Weighted cluster bounds for the site-dependent Hubbard model on a chain with triangles and four sites per cell at n = 1

Spin-½ electrons move on an infinite one-dimensional lattice with sites A, B, C and D in each cell. Each cell's bonds, with the far end's cell offset in brackets, are of four types:
  α: A–B, A–C
  β: A–D
  γ: B–C
  δ: A–A(1)
Coordination numbers are 5 for A, 2 for B and C, and 1 for D.

  H = −Σ_bonds t T_ij + Σ_sites U d_i,

with T_ij = Σ_σ (c†_iσ c_jσ + h.c.), n_i = n_i↑ + n_i↓ and d_i = n_i↑ n_i↓. Here t = 1; U = 0 on A; U = 6 on B, C and D. There is n = 1 electron per site, and e is the ground-state energy per site. How well do clusters of 2 to 8 sites, and stars, bound e from below?

Bounds are rounded outwards (lower ones down, upper ones up), and levels are rounded down unless marked “about”. Unless stated otherwise, gaps and percentages come from the printed numbers.

Single bonds. Sharing each site's terms equally among its bonds writes H − μ Σ n_i, with μ = 3.5, as a sum of two-site operators h.
  α, 2 per cell (1 = A, 2 = B): h = −T_12 + 3 d_2 − 0.7 n_1 − 1.75 n_2. With N = 0 to 4 electrons the lowest levels are 0, −1.225 − 0.025√2041 ≥ −2.3545, −3.8589, −3.5717 and −1.9.
  β, 1 per cell (1 = A, 2 = D): h = −T_12 + 6 d_2 − 0.7 n_1 − 3.5 n_2. The levels are 0, −2.1 − 0.2√74 ≥ −3.8205, −5.2021, −3.3 − 0.2√89 ≥ −5.1868 and −2.4.
  γ, 1 per cell (1 = B, 2 = C): h = −T_12 + 3(d_1 + d_2) − 1.75(n_1 + n_2). The levels are 0, −2.75, −4.5, −3.25 and −1.
  δ, 1 per cell (1 = A, 2 = A): h = −T_12 − 0.7(n_1 + n_2). The levels are 0, −1.7, −3.4, −3.1 and −2.8.
A cell has ⟨Σ n_i⟩ = 4, so e ≥ [2 × (−3.8589) − 5.2021 − 4.5 − 3.4 + 3.5 × 4]/4 ≥ −1.7050.

Stars. Give each site its own terms, with μ = 1.2, and half of each of its bonds. Its neighbours then enter through a single orbital 2, with hopping ½√(Σt²).
  A: Σt² = 5 × 1², so h = −√1.25 T_12 − 1.2 n_1, with lowest levels 0, −0.6 − 0.1√161 ≥ −1.8689, −1.2 − 0.2√161 ≥ −3.7378, −1.8 − 0.1√161 ≥ −3.0689 and −2.4 for N = 0 to 4.
  B and C: Σt² = 2 × 1², so h = −√0.5 T_12 + 6 d_1 − 1.2 n_1, with lowest levels 0, −0.6 − 0.1√86 ≥ −1.5274, −1.9063, 1.2 − 0.1√626 ≥ −1.3020 and 3.6 for N = 0 to 4.
  D: Σt² = 1², so h = −0.5 T_12 + 6 d_1 − 1.2 n_1, with lowest levels 0, −0.6 − 0.1√61 ≥ −1.3811, −1.6072, 1.2 − 0.1√601 ≥ −1.2516 and 3.6 for N = 0 to 4.
So e ≥ [−3.7378 + 2 × (−1.9063) − 1.6072 + 1.2 × 4]/4 = −1.0894.

Upper bounds come from trial states. Uncorrelated sites, filled at random so as to minimize just the on-site terms, have energy 0. A Hartree–Fock state in a doubled cell (local spins up to 0.43, hardly any net spin) gives e ≤ −0.6978. Matrix-product states of bond dimension 16, 40 and 100 give e ≤ −0.7865, −0.8025 and −0.8036. A gap is the distance from a lower bound to −0.8036, relative to the energy 0.8036 gained over the uncorrelated sites.

Anderson's clusters. Averaging a ground state over the lattice's symmetries keeps its energy and gives equivalent terms equal means. The equivalent sites are B ~ C. So if a cluster operator h has the same total coefficient, for each type of term, as one cell of H − μ Σ n_i, then 4e − 4μ = ⟨h⟩, which is at least the lowest level λ of h over all sectors of particle number and Sᶻ. Each bound has its own best μ, and a cluster's means refer to a mixture of the lowest states of h with the right density. Several clusters (I, II, …) may share h, and then their λ add. In equal sharing, each of them counts once for every symmetric copy that it has per cell. The table gives the lower bound on e when each total is shared equally, and when the shares are optimized. Sites are named by position, so B1 is site B of cell 1.
row | sites | shape | bonds | largest sector | equal weights | optimized | gap | seconds
(a) | A0 B0 C0; A0 D0 A1 | triangle; path | 2α 1γ; 1β 1δ | 9 | −1.0455 | −0.9709 | 21% | 0.1
(b) | A0 B0 C0 D0; A0 B0 C0 A1 | triangle, one dangling site; triangle, one dangling site | 2α 1β 1γ; 2α 1γ 1δ | 36 | −1.0622 | −1.0513 | 31% | 0.2
(c) | A0 B0 C0 D0 A1 | triangle, two dangling sites | 2α 1β 1γ 1δ | 100 | −0.9593 | −0.9270 | 15% | <0.1
(d) | A0 B0 C0 D0 A1 D1 | triangle, three dangling sites | 2α 2β 1γ 1δ | 400 | −0.9343 | −0.9183 | 14% | 0.5
(e) | A0 A1 B1 C1 D1 A2 | triangle, three dangling sites | 2α 1β 1γ 2δ | 400 | −0.9886 | −0.8597 | 7.0% | 0.4
(f) | A0 B0 C0 D0 A1 B1 C1 | two triangles, one dangling site | 4α 1β 2γ 1δ | 1225 | −0.9157 | −0.9136 | 14% | 1
(g) | A0 D0 A1 B1 C1 D1 A2 | triangle, four dangling sites | 2α 2β 1γ 2δ | 1225 | −0.9652 | −0.8582 | 6.8% | 1
(h) | A0 B0 C0 D0 A1 B1 C1 D1 | two triangles, two dangling sites | 4α 2β 2γ 1δ | 4900 | −0.9046 | −0.9046 | 13% | 2
(i) | A0 B0 C0 A1 B1 C1 D1 A2 | two triangles, two dangling sites | 4α 1β 2γ 2δ | 4900 | −0.9043 | −0.8431 | 4.9% | 5
With equal weights (b), (e) and (g) each lose to some smaller cluster. Optimized, (e) with 6 sites beats every equal-weight row. At equal size, optimized (g) beats (f) despite having fewer bonds.

Number the sites as listed, from 1. Row (a) has bonds α 12 13, γ 23 in I and β 12, δ 13 in II. Its optimized weights, at μ = 2.18, round to
  h on I = −2(T_12 + T_13)/2 − T_23 + 12(d_2 + d_3)/2 − 0.77 n_1 − 4.36(n_2 + n_3)/2.
  h on II = −T_12 − T_13 + 6 d_2 − 0.91 n_1 − 0.5 n_3 − 2.18 n_2.
With 0, 1, 2, … electrons the lowest levels are about 0.00, −3.83, −6.663, −6.627, −6.667, −3.08, 1.74 on I; 0.00, −2.84, −5.00, −5.940, −5.938, −5.21, −1.18 on II. The proved minima give e ≥ [−6.6666 − 5.9399 + 2.18 × 4]/4 ≥ −0.9717. A separate certificate, not shown, has less rounded coefficients, and its own minima over all particle numbers give −0.9709.

Row (d) has bonds α 12 13, β 14 56, γ 23, δ 15. Its optimized weights, at μ = 2.33, round to
  h = −2(T_12 + T_13)/2 − 0.61 T_14 − 0.39 T_56 − T_23 − T_15 + 12(d_2 + d_3)/2 + 3.73 d_4 + 2.27 d_6 − 1.51 n_1 − 0.82 n_5 − 4.66(n_2 + n_3)/2 − 1.41 n_4 − 0.92 n_6.
The levels are about 0.00, −4.21, −7.79, −9.49, −11.02, −12.24, −12.994, −12.990, −12.60, −11.16, −8.74, −5.31, −0.64. The proved minimum gives e ≥ [−12.9936 + 2.33 × 4]/4 = −0.9184. A separate certificate with less rounded coefficients gives −0.9183.

Row (e) has bonds α 23 24, β 25, γ 34, δ 12 26. Its optimized weights, at μ = 1.41, round to
  h = −2(T_23 + T_24)/2 − T_25 − T_34 − (T_12 + T_26)/2 + 12(d_3 + d_4)/2 + 6 d_5 − 1.41 n_2 − 2.82(n_3 + n_4)/2 − 1.41 n_5.
The levels are about 0.00, −3.63, −6.90, −8.27, −8.91, −9.079, −9.079, −9.079, −8.81, −7.95, −3.68, 1.13, 6.72. The proved minimum gives e ≥ [−9.0788 + 1.41 × 4]/4 = −0.8597.

Row (i) has bonds α 12 13 45 46, β 47, γ 23 56, δ 14 48. In its certificate, at μ = 1.44, h is the sum over rows of the coefficient times the average of the operators.
operators | equal share | mean at equal shares (uncertified) | optimized coefficient, rounded
T_ij on α bonds, total −2:
  T_12, T_13 | 1/2 | 0.75 | −0.93
  T_45, T_46 | 1/2 | 0.54 | −1.07
T_ij on γ bonds, total −1:
  T_23 | 1/2 | 1.10 | −0.58
  T_56 | 1/2 | 1.13 | −0.42
T_ij on δ bonds, total −1:
  T_14 | 1/2 | 0.93 | −0.58
  T_48 | 1/2 | 0.68 | −0.42
d_i on B and C, total 12:
  d_2, d_3 | 1/2 | 0.04 | 6.77
  d_5, d_6 | 1/2 | 0.04 | 5.23
n_i on A, total −1.44:
  n_1 | 1/3 | 1.26 | −0.45
  n_4 | 1/3 | 1.16 | −0.98
  n_8 | 1/3 | 1.85 | −0.01
n_i on B and C, total −2.88:
  n_2, n_3 | 1/2 | 0.79 | −1.72
  n_5, n_6 | 1/2 | 0.91 | −1.16
The terms that leave no choice add −T_47 + 6 d_7 − 1.44 n_7.
The levels are about 0.00, −2.54, −4.85, −6.55, −7.80, −8.64, −9.01, −9.131, −9.133, −9.131, −8.92, −8.12, −6.18, −3.82, −1.37, 1.74, 6.48. The proved minimum gives e ≥ [−9.1334 + 1.44 × 4]/4 ≥ −0.8434. A separate certificate with less rounded coefficients gives −0.8431. Equal weights let ⟨n_8⟩ exceed ⟨n_4⟩ by 0.69, and the optimum brings both to about 1.35.

Reweighting (i) gains 0.0612, or 61% of its gap at equal weights. By the unrounded bounds of separate runs, reweighting only n_i gives 95% of that gain, only T_ij gives 9% and only d_i gives 1%. Reweighting all but n_i gives 9%, all but T_ij gives 95% and all but d_i gives over 99%.

The gap 0.0395 of (i) splits among the terms of H by the difference of their uncertified means:
term | coefficient per site | mean in the bound | in the best trial state | part of the gap
T_ij on α bonds | −0.5 | 0.56196 | 0.54113 | 0.0104
T_ij on β bonds | −0.25 | 0.80979 | 0.93287 | −0.0308
T_ij on γ bonds | −0.25 | 1.10377 | 1.12180 | −0.0045
T_ij on δ bonds | −0.25 | 0.93343 | 0.70234 | 0.0578
d_i on B and C | 3 | 0.03926 | 0.03991 | 0.0020
d_i on D | 1.5 | 0.02125 | 0.02427 | 0.0045
These approximate parts add up to 0.0394.

Result: −0.8431 ≤ e ≤ −0.8036, a gap of 4.9%. The lower bound comes from the separate certificate for row (i). The best mean-field energy found, −0.6978, is too high by 0.1058 to 0.1453.